The order of the low levels of LiHeH⁴⁺ (triangle with sides R and 3R/2 at 120°, R = 1.25 bohr)

Two electrons move in the continuum around fixed nuclei: Li is a distance R from He and H is 3R/2 from it, at an angle of 120°, where R = 1.25. In atomic units Ĥ = h₁ + h₂ + 1/r₁₂, with h = −∇²/2 − 3/r_Li − 2/r_He − 1/r_H. Energies omit the nuclear repulsion, 6/1.25 + 2/1.875 + 3/2.724 ≈ 6.968. The point group is Cs, with Li at (0.83, 0, 0), He at (−0.35, −0.41, 0) and H at (−1.77, 0.82, 0). Levels are numbered 1¹A′, 2¹A′, … in each sector. How much of their order can be proved?

Bounds are rounded outwards (lower ones down, upper ones up). Gaps come from the printed numbers.

The states of h below −1.41 are counted by the eigenvalues above 1 of its Birman–Schwinger kernel. Expanding that in 1518 Sturmians, with a bound on the rest, shows that eigenvalue number 14 is at most 0.975, so there are only 13: 9×a′ + 4×a″. Gaussian orbitals |i⟩ approximate those, and 6×a′ + 2×a″ more allow for correlation. Bounds on their residuals prove h ≥ Σ eᵢ|i⟩⟨i| − 1.41(1 − P), where P projects on all 21. These are the main ones used below, with their radius about the centre of charge, their mean inverse distance from each kind of centre (which shows where they sit) and their e:

orbital | √⟨r²⟩ | ⟨1/r_Li⟩ | ⟨1/r_He⟩ | ⟨1/r_H⟩ | e
1a′ | 0.936 | 2.85 | 0.94 | 0.38 | −6.568
2a′ | 0.944 | 1.09 | 2.08 | 0.52 | −4.547
3a′ | 1.50 | 0.77 | 0.78 | 0.63 | −2.913
1a″ | 1.46 | 0.86 | 0.78 | 0.41 | −2.816
4a′ | 2.0 | 0.67 | 0.67 | 0.70 | −2.471
5a′ | 2.0 | 0.78 | 0.53 | 0.63 | −2.268

Without repulsion a configuration has its bare energy, the sum of its e. A state with an electron outside P is only known to lie above −6.568 − 1.41 = −7.978, a ceiling on every bound from these orbitals. Bazley's projection restores part of the repulsion: by Cauchy–Schwarz, 1/r₁₂ is at least the operator that is (Q r₁₂ Q)⁻¹ on a set Q of configurations and 0 elsewhere, so that replacement lowers every level. Here Q holds all 441 products, and the true Ĥ in the same space gives upper bounds (7.9 s). Each gap is relative to the level's distance below the one-electron ion at −6.560.

level | leading configuration (uncertified) | its bare energy | lower | upper | gap
1¹A′ | (1a′)² 93% | −6.568 − 6.568 = −13.136 | −11.666 | −11.531 | 2.7%
1³A′ | 1a′ 2a′ 99% | −6.568 − 4.547 = −11.115 | −10.356 | −10.332 | 0.64%
2¹A′ | 1a′ 2a′ 91% | −6.568 − 4.547 = −11.115 | −10.077 | −9.969 | 3.2%
2³A′ | 1a′ 3a′ 88% | −6.568 − 2.913 = −9.481 | −8.858 | −8.837 | 0.92%
3¹A′ | 1a′ 3a′ 81% | −6.568 − 2.913 = −9.481 | −8.820 | −8.789 | 1.4%
1³A″ | 1a′ 1a″ 96% | −6.568 − 2.816 = −9.384 | −8.675 | −8.648 | 1.3%
1¹A″ | 1a′ 1a″ 92% | −6.568 − 2.816 = −9.384 | −8.608 | −8.560 | 2.4%
3³A′ | 1a′ 4a′ 86% | −6.568 − 2.471 = −9.039 | −8.474 | −8.437 | 2.0%
4¹A′ | 1a′ 4a′ 79% | −6.568 − 2.471 = −9.039 | −8.422 | −8.359 | 3.5%
4³A′ | 1a′ 5a′ 94% | −6.568 − 2.268 = −8.836 | −8.273 | −8.230 | 2.6%
5¹A′ | 1a′ 5a′ 87% | −6.568 − 2.268 = −8.836 | −8.213 | −8.120 | 6.0%

The same calculation puts every other level at −8.035 or above, so exactly 6·1 + 5·3 = 21 states lie lower, counting each level's spin and spatial degeneracy. The proved order is 1¹A′ < 1³A′ < 2¹A′ < 2³A′ < 3¹A′ < 1³A″ < 1¹A″ < 3³A′ < 4¹A′ < 4³A′ < 5¹A′.

Separate Temple–Lehmann bounds with correlated Gaussians narrow 1¹A′ to [−11.5410908, −11.5410496], 1³A′ to [−10.3333740, −10.3332951], 2¹A′ to [−9.98009, −9.97970] and 1³A″ to [−8.652541, −8.651712].

Where one configuration makes up at least half of both a triplet and a singlet of the same symmetry, the best of these enclosures test Hund's rule. The means are those of the pure configuration in each spin:

configuration | levels | ⟨r₁₂⟩ | ⟨1/r₁₂⟩ | singlet − triplet | lower level
1a′ 2a′ | 1³A′, 2¹A′ | 1.43, 1.21 | 0.789, 1.15 | [0.3532051, 0.3536740] | triplet
1a′ 3a′ | 2³A′, 3¹A′ | 1.70, 1.61 | 0.704, 0.819 | [0.017, 0.069] | triplet
1a′ 1a″ | 1³A″, 1¹A″ | 1.53, 1.42 | 0.770, 0.914 | [0.043712, 0.092541] | triplet
1a′ 4a′ | 3³A′, 4¹A′ | 2.08, 2.03 | 0.598, 0.693 | [0.015, 0.115] | triplet
1a′ 5a′ | 4³A′, 5¹A′ | 2.04, 2.01 | 0.593, 0.711 | [0.017, 0.153] | triplet